Bounds on the lowest ²B₂ and ⁴B₂ levels of Li₂He⁵⁺ (isosceles triangle with apex angle 90°, R = 0.6 bohr)

Three electrons move in the continuum around fixed nuclei: Li(1) and Li(2) are each a distance R from He, at an angle of 90°, where R = 0.6. In atomic units Ĥ = h₁ + h₂ + h₃ + 1/r₁₂ + 1/r₁₃ + 1/r₂₃, with h = −∇²/2 − 3/r_Li(1) − 2/r_He − 3/r_Li(2). Energies omit the nuclear repulsion, 2·6/0.6 + 9/0.8485 ≈ 30.607. The point group is C2v, with Li(1) at (0, 0.42, −0.11), He at (0, 0, 0.32) and Li(2) at (0, −0.42, −0.11). In each of the sectors ²B₂ (transforming like y) and ⁴B₂, the levels are E₀ ≤ E₁ ≤ …, with each multiplet counted once. Enclose E₀.

Bounds are rounded outwards (lower ones and ρ down, upper ones up). Percentage gaps come from the printed numbers.

The simplest bound unites the centres. With the hydrogen-like g_A = −∇²/2 − 8/r_A, h = (3/8)g_Li(1) + (1/4)g_He + (3/8)g_Li(2), so dropping the repulsion and filling each g's shells gives at least −72 for doublets (1s² 2s) and −48 for quartets (1s 2s 2p). The states of h below −1.66 are counted by the eigenvalues above 1 of its Birman–Schwinger kernel. Expanding that in 1950 Sturmians, with a bound on the rest, shows that eigenvalue number 30 is at most 0.959, so there are only 29: 12×a₁ + 7×b₂ + 7×b₁ + 3×a₂. Gaussian orbitals |i⟩ approximate those, and 5×a₁ + 2×b₂ + a₂ + 2×b₁ more allow for correlation. Bounds on their residuals prove h ≥ Σ eᵢ|i⟩⟨i| − 1.66(1 − P), where P projects on all 39. These are the main ones used below, with their radius about the centre of charge, their mean inverse distance from each kind of centre (which shows where they sit) and their e:

orbital | √⟨r²⟩ | ⟨1/r_Li(1)⟩ | ⟨1/r_He⟩ | e
1a₁ | 0.522 | 2.24 | 2.32 | −12.875
1b₂ | 0.685 | 2.36 | 1.52 | −9.154
2a₁ | 0.807 | 1.43 | 2.04 | −6.902
1b₁ | 0.930 | 1.22 | 1.29 | −5.969
3a₁ | 1.3 | 0.98 | 1.06 | −4.849
4a₁ | 1.2 | 1.14 | 1.00 | −4.038
2b₂ | 1.5 | 0.94 | 0.91 | −3.781
3b₂ | 1.6 | 0.88 | 0.77 | −3.576
1a₂ | 1.4 | 0.89 | 0.83 | −3.551
5a₁ | 1.5 | 0.77 | 0.82 | −3.313

Without repulsion a configuration has its bare energy, the sum of its e. Bazley's projection restores part of the repulsion: by Cauchy–Schwarz, 1/r₁₂ is at least the operator that is (Q r₁₂ Q)⁻¹ on a set Q of orbital pairs and 0 elsewhere. One use of it is to split Ĥ into pairs, as half the sum of hᵢ + hⱼ + 2/rᵢⱼ. Each term is then above −19.728 (³B₂) as a triplet and −22.372 (¹A₁) as a singlet. That gives (3/4)(−19.728 − 22.372) ≥ −31.575 for doublets, which have on average 3/2 pairs of each kind, and (3/2)(−19.728) ≥ −29.592 for quartets, whose three pairs are all triplets. With the three projected repulsions kept together, a state with an electron outside P is only known to lie above the other two electrons' bound plus that electron's −1.66. That is a ceiling on the bounds, at −24.005 − 1.66 = −25.665 for doublets and −20.862 − 1.66 = −22.522 for quartets. With all pairs in Q, the sectors with the lowest bounds are:

sector | lowest configuration | bare | configurations | E₀ ≥
²B₂ | (1a₁)² 1b₂ | −12.875 − 12.875 − 9.154 = −34.904 | 4938 | −30.506
²A₁ | (1a₁)² 2a₁ | −12.875 − 12.875 − 6.902 = −32.652 | 5306 | −28.514
²B₁ | (1a₁)² 1b₁ | −12.875 − 12.875 − 5.969 = −31.719 | 4938 | −27.823
²A₂ | (1a₁)² 1a₂ | −12.875 − 12.875 − 3.551 = −29.301 | 4578 | −26.083
⁴B₂ | 1a₁ 1b₂ 2a₁ | −12.875 − 9.154 − 6.902 = −28.931 | 2298 | −25.559
⁴A₂ | 1a₁ 1b₂ 1b₁ | −12.875 − 9.154 − 5.969 = −27.998 | 2213 | −24.790
⁴A₁ | 1a₁ 1b₂ 2b₂ | −12.875 − 9.154 − 3.781 = −25.810 | 2330 | −23.243
⁴B₁ | 1a₁ 2a₁ 1b₁ | −12.875 − 6.902 − 5.969 = −25.746 | 2298 | −22.966

The next bare energies in ²B₂ are (1a₁)² 2b₂ at −29.531, (1a₁)² 3b₂ at −29.326 and 1a₁ 1b₂ 2a₁ at −28.931. The next bare energies in ⁴B₂ are 1a₁ 1b₂ 3a₁ at −26.878, 1a₁ 1b₂ 4a₁ at −26.067 and 1a₁ 1b₂ 5a₁ at −25.342. With Q limited to pairs of the lowest orbitals (35 s in all), the ceiling and the first two levels' bounds are:

orbitals | ²B₂ ceiling | E₀ ≥ | E₁ ≥ | ⁴B₂ ceiling | E₀ ≥ | E₁ ≥
2 | −25.872 | −30.974 | −27.994 | −22.632 | −27.875 | −25.822
3 | −25.854 | −30.949 | −27.976 | −22.630 | −25.854 | −25.820
4 | −25.846 | −30.941 | −27.968 | −22.630 | −25.854 | −25.820
6 | −25.806 | −30.853 | −27.928 | −22.600 | −25.808 | −24.319
9 | −25.799 | −30.805 | −26.557 | −22.587 | −25.768 | −24.276
13 | −25.792 | −30.796 | −26.548 | −22.587 | −25.737 | −24.268
29 | −25.776 | −30.756 | −26.509 | −22.576 | −25.706 | −24.223
34 | −25.718 | −30.645 | −26.434 | −22.550 | −25.642 | −24.162
39 | −25.665 | −30.506 | −26.346 | −22.522 | −25.559 | −24.106

For a normalized ψ of K symmetrized correlated Gaussians, λ = ⟨Ĥ⟩ is an upper bound and r = (Ĥ − λ)ψ is the residual. If λ < ρ ≤ E₁, then (Ĥ − E₀)(Ĥ − ρ) ≥ 0, which gives Temple's E₀ ≥ λ − ‖r‖²/(ρ − λ). Even with half its kinetic energy, h is certified to stay above −17.3. So with T the electrons' kinetic energy and any s > 0, Ĥ + c ≥ (T + s)/2 for c = 51.9 + s/2. Dividing the product by Ĥ + c discounts the residual's short wavelengths, and gives the weighted bound E₀ ≥ λ − μ(ρ + c)/(ρ − λ) for a certified μ ≥ 2⟨r|(T + s)⁻¹|r⟩. Both norms are rounded up far enough to cover the rounding of λ.

²B₂ has ρ = −26.346, s = 10 and c = 56.9:

K | λ | ‖r‖² | μ | Temple's bound | weighted bound | seconds
4 | −29.964 | 55.2 | 0.488 | −45.3 | −34.086 | 0.4
8 | −30.156 | 46.8 | 0.261 | −42.5 | −32.250 | 0.9
16 | −30.241 | 29.3 | 0.110 | −37.77 | −31.104 | 1.9
32 | −30.279 | 17.5 | 0.0336 | −34.73 | −30.541 | 5.8
64 | −30.2913 | 9.93 | 0.00997 | −32.81 | −30.3686 | 19
128 | −30.2948 | 4.92 | 0.00213 | −31.55 | −30.3113 | 72
256 | −30.29551 | 2.62 | 0.000515 | −30.959 | −30.29950 | 300

In the last row ρ − λ = 3.94951, so the weighted bound subtracts 0.000515·30.554/3.94951 ≤ 0.00399.

⁴B₂ has ρ = −24.106, s = 10 and c = 56.9:

K | λ | ‖r‖² | μ | Temple's bound | weighted bound | seconds
2 | −24.464 | 70.4 | 1.17 | −221.2 | −131.640 | 0.2
4 | −24.958 | 62.5 | 0.744 | −98.4 | −53.596 | 0.5
8 | −25.295 | 43.8 | 0.310 | −62.2 | −33.846 | 1.1
16 | −25.413 | 29.6 | 0.131 | −48.1 | −28.700 | 2.9
32 | −25.465 | 16.9 | 0.0418 | −38.0 | −26.474 | 8.1
64 | −25.482 | 11.1 | 0.0119 | −33.55 | −25.766 | 24
128 | −25.4863 | 5.55 | 0.00304 | −29.51 | −25.5586 | 81

In the last row ρ − λ = 1.3803, so the weighted bound subtracts 0.00304·32.794/1.3803 ≤ 0.0723.

Here are the lower bounds together. In brackets is each one's gap to the best upper bound, relative to the ionization energy (the ion's ground energy, from a separate trial function, less this level's upper bound: −23.899 + 30.295 = 6.396 for ²B₂) and the mean electron repulsion (3.296 for ⁴B₂).

method | ²B₂ | ⁴B₂
united centres | −72 (652%) | −48 (683%)
bare | −34.904 (72%) | −28.931 (105%)
pairs | −31.575 (20%) | −29.592 (125%)
Bazley, 39 orbitals | −30.506 (3.3%) | −25.559 (2.2%)
Temple | −30.959 (10%) | −29.51 (122%)
weighted | −30.29950 (0.062%) | −25.5586 (2.2%)
E₀ ∈ | [−30.29950, −30.29551] | [−25.5586, −25.4863]

⁴B₂ − ²B₂ is in [4.73691, 4.81320], and the first row whose bound on ⁴B₂ proves that order is "bare". Adding at least 30.606 for the centres puts ²B₂ above 0.306, at least 12.028 above separated ground-state Li⁺ + Li²⁺ + He²⁺ (at most −(3 − 5/16)² − 9/2 ≤ −11.722, by a screened 1s² trial function). Adding at least 30.606 for the centres puts ⁴B₂ above 5.047, at least 16.047 above separated ground-state Li²⁺ + Li²⁺ + He⁺ (−9/2 − 9/2 − 2 = −11). The lowest doublet is ²B₂, as the same methods give ²A₁ ≥ −28.514, ²B₁ ≥ −27.823 and ²A₂ ≥ −26.083. The lowest quartet is ⁴B₂, as the same methods give ⁴A₂ ≥ −24.790, ⁴A₁ ≥ −23.243 and ⁴B₁ ≥ −22.966. The last trial functions have these means, which are not bounds (Σ runs over the electrons or their pairs, and equivalent centres are averaged):

state | kinetic energy | r₁₂ | Σ1/rᵢⱼ | Σ1/r_Li(1) | Σ1/r_He
²B₂ | 16.415 | 0.870 | 4.370 | 6.545 | 5.906
⁴B₂ | 17.100 | 1.05 | 3.296 | 5.797 | 5.549